Bose–Hubbard model on the triangular lattice at fixed chemical potential: moment bootstrap

Each site of the infinite triangular lattice holds any number of bosons, n = b†b. A site has 6 neighbours.
H = −Σ_⟨ij⟩ (b_i†b_j + h.c.) + 6 Σ n_i(n_i − 1) − 4 Σ n_i.
Bound e, the lowest energy per site over all particle numbers.

Bounds and proved ranges are rounded outwards (lower ends down, upper ends up). Gaps come from the rounded bounds.

For a first lower bound, dropping (b_i − b_j)†(b_i − b_j) ≥ 0 from every bond leaves 6n(n − 1) − 10n on each site. For n = 0, 1, 2, … this convex function starts 0, −10, −8, 6, so e ≥ −10.

Trial states give the upper bounds −6.374 from a mean-field product with ⟨n⟩ = 1.14 and |⟨b⟩| = 0.95; −6.422 from a product of clusters of 4 sites.

The bootstrap works with the moments of a large periodic lattice's ground state, which stays a ground state when averaged over the space group, complex conjugation and the global phase. Let 1 be a neighbour of site 0, and average over the choices. Then
e = −4⟨n⟩ + 6⟨b†²b²⟩ − 6⟨b₀†b₁⟩.
Minimizing this under constraints that the ground state obeys gives a lower bound. For any operators O, the matrix ⟨O†O′⟩ is positive (positivity), and ⟨[H, O]⟩ = 0 (stationarity). As no O can lower the energy, the matrix G(O, O′) = ½⟨O†[H, O′] + O′†[H, O]⟩ is positive too (stability). For example,
G(b, b) = 4⟨n⟩ − 12⟨b†²b²⟩ + 6⟨b₀†b₁⟩
G(b†, b†) = −4 + 20⟨n⟩ + 12⟨b†²b²⟩ − 6⟨b₀†b₁⟩
G(n, n) = 6⟨b₀†b₁⟩
G(b², b²) = −4⟨b†²b²⟩ − 24⟨b†³b³⟩ + 12⟨b₀†²b₀b₁⟩
G(b†b², b†b²) = −8⟨b†²b²⟩ − 32⟨b†³b³⟩ − 12⟨b†⁴b⁴⟩ + 12⟨b₀†²b₀b₁⟩ + 6⟨b₀†³b₀²b₁⟩
G(b†², b†²) = 8 + 160⟨n⟩ + 148⟨b†²b²⟩ + 24⟨b†³b³⟩ − 24⟨b₀†b₁⟩ − 12⟨b₀†²b₀b₁⟩
G(b, b†b²) = −8⟨b†²b²⟩ − 12⟨b†³b³⟩ + 6⟨b₀†²b₀b₁⟩

The first rung is positivity for the operators 1, b₀², b₀³, and b, b† and n on site 0 and its 6 neighbours. Later rungs add stationarity and stability, which grow with the moments in use, and these groups of operators with their adjoints (not counting any that the first rung has):
hops (12 operators): b_i†b_j, n_j on bonds at site 0
far (24 operators): b within two steps
cubics (62 operators): b_i, n_i b_i, n_i b_j, b_i†b_j² on the hops' bonds
pairs (25 operators): b_i², b_i b_j there
quartics (37 operators): b_i†²b_i², b_i†²b_i b_j, n_i n_j there
integers: ⟨O†(n₀ − m)(n₀ − m − 1)O′⟩ is positive, for m = 0…3 and O of degree 2 or less
Each dual certificate is checked in interval arithmetic. Its residual is controlled by a priori bounds ⟨b†ᵏbᵏ⟩ ≤ 1.9, 1.6, 1.2, 1.1, … for k = 1, 2, …, which follow from G(bᵏ, bᵏ) ≥ 0.

Each row keeps the earlier constraints. Where there was a choice, the first column shows the gap that each candidate would leave, and the best was taken. Gaps to −6.422 are relative to the size of the best trial state's hopping energy, which is 5.44.
gap if added | added | moments | largest matrix | e ≥ | gap | seconds (other candidates excluded)
– | first rung | 9 | 8 | −10.667 | 78% | 0.03
– | stationarity and stability | 14 | 8 | −10.667 | 78% | 0.03
hops 16%, far 78%, cubics 17%, pairs 78%, quartics 54%, integers 66% | hops | 61 | 20 | −7.291 | 16% | 0.07
far 16%, cubics 10%, pairs 12%, quartics 8.3%, integers 16% | quartics | 168 | 57 | −6.875 | 8.3% | 0.2
far 8.3%, cubics 7.4%, pairs 8.2%, integers 8.0% | cubics | 406 | 57 | −6.822 | 7.4% | 1
far 5.9%, pairs 7.3%, integers 7.3% | far | 527 | 57 | −6.743 | 5.9% | 2
pairs 5.9%, integers 5.9% | integers | 527 | 57 | −6.741 | 5.9% | 2
– | pairs | 527 | 57 | −6.738 | 5.8% | 3
The last rung has 51 stationarity equations. Its gap is 12% without stability, 10%* without quartics, 8.4% without hops, 7.8% without cubics, 7.2% without far, 5.9% without integers, 5.9% without pairs and still 5.8% without stationarity. An asterisk means that the solver stalled short of the optimum, and the entry is the best that was certified with those constraints or some of them.

Some optimal moments of the first and last rungs follow. They are uncertified, and quantities at an optimum use their unrounded values. Extremizing a moment on the last rung, with the energy held below the best trial state's, proves a range for it. A dash marks a first-rung moment that isn't in e.
moment | first rung | last rung | proved range
⟨n⟩ | 1.33 | 1.15 | 1.04 to 1.24
⟨b†²b²⟩ | 0.44 | 0.57 | 0.39 to 0.71
⟨b₀†b₁⟩ | 1.33 | 0.93 | 0.75 to 1.01
⟨n₀n₁⟩ | – | 1.26 | 1.04 to 1.48
⟨b†³b³⟩ | – | 0.11 | 0.05 to 0.16
At the last optimum, G(b, b†b²)² ≤ G(b, b) G(b†b², b†b²) reads 1.46² ≤ 3.30 × 2.04. The density is strictly between 1 and 2, which excludes a Mott insulator of integer filling. In all, −6.738 ≤ e ≤ −6.422. Fitted to the last rung's moments, the operator A ≈ b₀ + 1.06n₀b₀ − 0.27 Σ_j b_j + 0.035n₀ Σ_j b_j − 0.089 Σ_j n_j b_j has ⟨A†A⟩ = 0.00025 before rounding, against 1.2 for its first term alone, so its square is a nearly tight constraint.

With stationarity, stability, hops, quartics and cubics added, at other chemical potentials:
coefficient of Σ n | e ≥ | trial state's e | ⟨n⟩
2 | −1.46 | −1.21 | 0.43 to 0.74
−1 | −3.76 | −3.39 | 0.72 to 1.03
−7 | −10.68 | −10.22 | 1.24 to 1.55
−10 | −15.32 | −14.81 | 1.50 to 1.81